Glauber dynamics of the Ising antiferromagnet on the star lattice 3.12.12

Every site of the star lattice 3.12.12 (each site has 2 triangle bonds and 1 linking bond) has a spin + or −. A configuration's weight has a factor 1/4 per triangle bond with equal spins and 3/4 per linking bond with equal spins. At rate 1 each site is redrawn given the rest. Bound the generator's least nonzero decay rate Δ, for all large periodic systems whose sides are multiples of 6 cells.

All bounds and ranges are rounded outwards (lower limits down, upper ones up). The percentage width comes from the printed bounds.

Dobrushin's bound. A one-site difference between two coupled copies heals at rate 1. It spreads to a neighbour no faster than its influence, the total variation by which it changes that neighbour's law. So Δ ≥ 1 − Σ influence. Throughout, outside neighbours are treated as independent, even if shared or adjacent, which only adds cases. A site's law, as one neighbour (the partner) changes, with one row for each value of its odds:
other neighbours | odds +:− without the partner | P(+) if the partner is +, − | influence
triangle bond:
triangle +, linking + | 3:16 | 3/67, 3/7 | 180/469
triangle +, linking − | 1:3 | 1/13, 4/7 | 45/91
triangle −, linking + | 3:1 | 3/7, 12/13 | 45/91
triangle −, linking − | 16:3 | 4/7, 64/67 | 180/469
linking bond:
triangle ++ | 1:16 | 3/67, 1/13 | 28/871
triangle +− | 1:1 | 3/7, 4/7 | 1/7
triangle −− | 16:1 | 12/13, 64/67 | 28/871
Here 1 − (2·45/91 + 1·1/7) is −12/91, so it fails.

Pairs. Minus the generator is a sum H of projectors hₓ = 1 − (conditional average over site x), which commute unless adjacent, so H² ≥ H + Σ{h,h′} over bonds. Also {h,h′} ≥ −c(h + h′), with c the two sites' maximal correlation given the rest. The largest distinct values:
bond | their odds without each other | joint weights | c²
triangle | 1:3, 1:3 | [[1,12], [12,9]] | 135²/(13·21·13·21) = 2025/8281
linking | 1:1, 1:1 | [[3,4], [4,3]] | 7²/(7·7·7·7) = 1/49
So the largest c on each bond equals the largest influence, and this gains nothing on Dobrushin.

Clusters. A semidefinite program shares the products in H² among the bonds and the connected sets of k sites, so that each set's Σb{h,h′} + Σah is ≥ 0 for every boundary. Then Δ ≥ 1 − Σa, summed over the sets that contain a site.
k | shapes | boundary cases | Δ ≥ (each a constant) | Δ ≥ (each a depends on the neighbours) | unknowns in the latter | seconds
2 | 2 | 16 | fails (≈ −0.13) | fails (≈ −0.016) | 14 | 0.02
3 | 2 | 44 | 0.423 | 0.431 | 46 | 0.08
4 | 3 | 82 | 0.441 | 0.445 | 76 | 0.5
5 | 3 | 148 | 0.448 | 0.450 | 125 | 6
Without the positive products of non-neighbours, k = 5 gives 0.438.

Upper bound. Δ ≤ ⟨H²⟩/⟨H⟩ for any test function. Take Σεₓuₓ, with u = 1, −1 on +, − and ε having phases in multiples of π/3 whose differences have mean cosine −1/2 on triangle bonds and −1 on linking bonds (averaging over the pattern's symmetric images gives every such bond that mean). With dₓ = hₓuₓ, the ratio is 1 + 2Σ_bonds Re(ε*ε′)⟨dd′⟩/Σ_sites |ε|²⟨d²⟩. Each average lies between its extremes over all boundary conditions of a surrounding patch:
patch | ⟨d²⟩ | ⟨dd′⟩ triangle | ⟨dd′⟩ linking | Δ ≤
6 sites (0.01 s) | 0.701 to 0.722 | 0.307 to 0.317 | 0.0732 to 0.0763 | 0.474
10 sites (0.02 s) | 0.715 to 0.718 | 0.3096 to 0.3105 | 0.0735 to 0.076 | 0.467
14 sites (0.03 s) | 0.716 to 0.7163 | 0.31004 to 0.31013 | 0.0742 to 0.0754 | 0.464
20 sites (0.6 s) | 0.7161 to 0.7163 | 0.31005 to 0.31011 | 0.07479 to 0.07482 | 0.463
Per cell, the last is 1 + (−6·0.31005 − 6·0.07479)/(6·0.7163). So 0.450 ≤ Δ ≤ 0.463, a width of 2.8% of the upper bound.